Hydrogen in a hard sphere with a field gradient and a transverse electric field

In atomic units and without spin, H = ½p² − 1/r + 0.9(2z² − x² − y²) + 2x in the continuum ball r < 2, with ψ = 0 at its wall. Enclose E, the lowest level with odd parity in y and odd parity in z. Levels are counted within that sector.

Bounds are rounded outwards (lower ones and floors down, upper ones up). Gaps come from the printed numbers.

Split off U = 0.9(2z² − x² − y²) + 2x, which is at least −3.6 − 4 = −7.6 in the ball. The rest separates, and local energies bound its first levels:
level | orbital (m) | at least | with U = −7.6
1 | 3d (1) | 3.327 | −4.273
2 | 4f (2) | 5.342 | −2.258
3 | 5g (1) | 7.646 | 0.046
4 | 5g (3) | 7.646 | 0.046
5 | 4d (1) | 9.314 | 1.714
6 | 6h (2) | 10.245 | 2.645
7 | 6h (4) | 10.245 | 2.645
8 | 5f (2) | 12.631 | 5.031
9 | 7i (1) | 13.139 | 5.539
10 | 7i (3) | 13.139 | 5.539
11 | 7i (5) | 13.139 | 5.539
12 | 6g (1) | 16.252 | 8.652

Try f = r²(2 − r)Y(2, 1), where Y(ℓ, m) are normalized spherical harmonics with Condon–Shortley signs, taken real and going as sin mφ.
  (2z² − x² − y²)Y(2, 1) = r²[(2/7)Y(2, 1) + (2√6/7)Y(4, 1)], and ⟨r²⟩ = 112/55.
  xY(2, 1) = r[−(√7/7)Y(3, 2)], and ⟨r⟩ = 7/5.
With ⟨½p²⟩ = 9/2 and ⟨1/r⟩ = 3/4, E ≤ 4.5 − 0.75 + 144/275 ≤ 4.274, and the variance is 12.40. Temple's bound E ≥ ⟨H⟩ − variance/(ρ − ⟨H⟩) needs a floor ρ under level 2 but above ⟨H⟩, and −2.258 is too low.

To raise it, replace U by sU − 7.6(1 − s), so that every level rises with s. A floor ρ for one level then stays valid at larger s. There, each negative root of (H − ρ)v = μ(H − ρ)²v in a basis gives a floor ρ + 1/μ for one of the levels below (Lehmann). With 308 polynomials, and each s chosen beforehand from their Ritz values:
s | floor used | new floors, from level 1 | seconds, given the matrices
0.35 | 8.652 for level 12 | −1.564, 0.353, 2.555, 2.913, 4.505, 5.069, 5.479, 7.684, 7.890, 8.304, 8.504 | 0.04
0.4 | 8.304 for level 10 | −1.195, 0.719, 2.908, 3.309, 4.903, 5.411, 5.877, 8.062, 8.224 | 0.03
0.65 | 8.062 for level 8 | 0.574, 2.524, 4.662, 5.233, 6.881, 7.116, 7.844 | 0.03
0.7 | 7.844 for level 7 | 0.914, 2.880, 5.009, 5.608, 7.272, 7.455 | 0.03
0.9 | 7.272 for level 5 | 2.222, 4.285, 6.392, 7.078 | 0.03
0.95 | 7.078 for level 4 | 2.537, 4.631, 6.735 | 0.03
1 | 6.735 for level 3 | 2.848, 4.975 | 0.03
With ρ = 4.975 as the floor for level 2, the single function f gives about 4.2736 − 12.40/0.7014, so E ≥ −14. Four orthogonal functions, each normalized, do better:
function | row of H | row of H² | coefficient
r²(2 − r)Y(2, 1) | 4.274, 1.999, −1.079, 1.365 | 30.67, 57.10, −11.50, 21.27 | 20
r²(2 − r)(r − 7/5)Y(2, 1) | 1.999, 11.595, −0.390, 0.847 | 57.10, 247.47, −11.78, 27.60 | −5
r³(2 − r)Y(3, 2) | −1.079, −0.390, 6.188, 0.469 | −11.50, −11.78, 67.15, 4.92 | 1
r⁴(2 − r)Y(4, 1) | 1.365, 0.847, 0.469, 10.099 | 21.27, 27.60, 4.92, 166.03 | −1
That mixture has ⟨H⟩ ≈ 1529.634/427 ≈ 3.582, ⟨H²⟩ ≈ 6341.09/427 ≈ 14.85 and variance 2.02, so 2.1 ≤ E ≤ 3.6.

Lehmann's lower bound is Temple's for the best mixture. Here it and Ritz's upper bound use polynomials in r, x, y and z that vanish at the wall, and Δ ≈ 2.13 is the distance to level 2.
degree | functions | Lehmann from 4.975 | Ritz | gap/Δ | seconds, given the matrices
3 | 1 | −14 | 5 | 8.9 | 0.003
4 | 3 | 1.8 | 3.5 | 0.80 | 0.003
5 | 7 | 2.37 | 3.04 | 0.31 | 0.004
6 | 13 | 2.77 | 2.90 | 0.061 | 0.003
7 | 22 | 2.812 | 2.859 | 0.022 | 0.004
9 | 50 | 2.8471 | 2.8487 | 7.5e-4 | 0.004
11 | 95 | 2.848382 | 2.848437 | 2.6e-5 | 0.008
13 | 161 | 2.84843255 | 2.84843331 | 3.6e-7 | 0.02
The first floor, −2.258, is below E itself.

The best function has ⟨2z² − x² − y²⟩ ≈ −0.306 (f has 0.582) and ⟨x⟩ ≈ −0.576 (f has 0), and its largest weights are 0.6689 on Y(2, 1), 0.2364 on Y(3, 2), 0.0565 on Y(4, 1), 0.0222 on Y(4, 3) and 0.0126 on Y(5, 2) (uncertified).

Scaling the applied fields:
factor | steps in s | level 2's floor before | after | lower | upper
0.1 | 1 | 4.582 | 5.337 | 3.36324 | 3.36325
0.3 | 1 | 3.062 | 5.195 | 3.38288 | 3.38289
0.7 | 6 | 0.022 | 5.160 | 3.19413 | 3.19414
1 | 7 | −2.258 | 4.975 | 2.84843 | 2.84844
1.3 | 6 | −4.538 | 3.847 | 2.34527 | 2.34528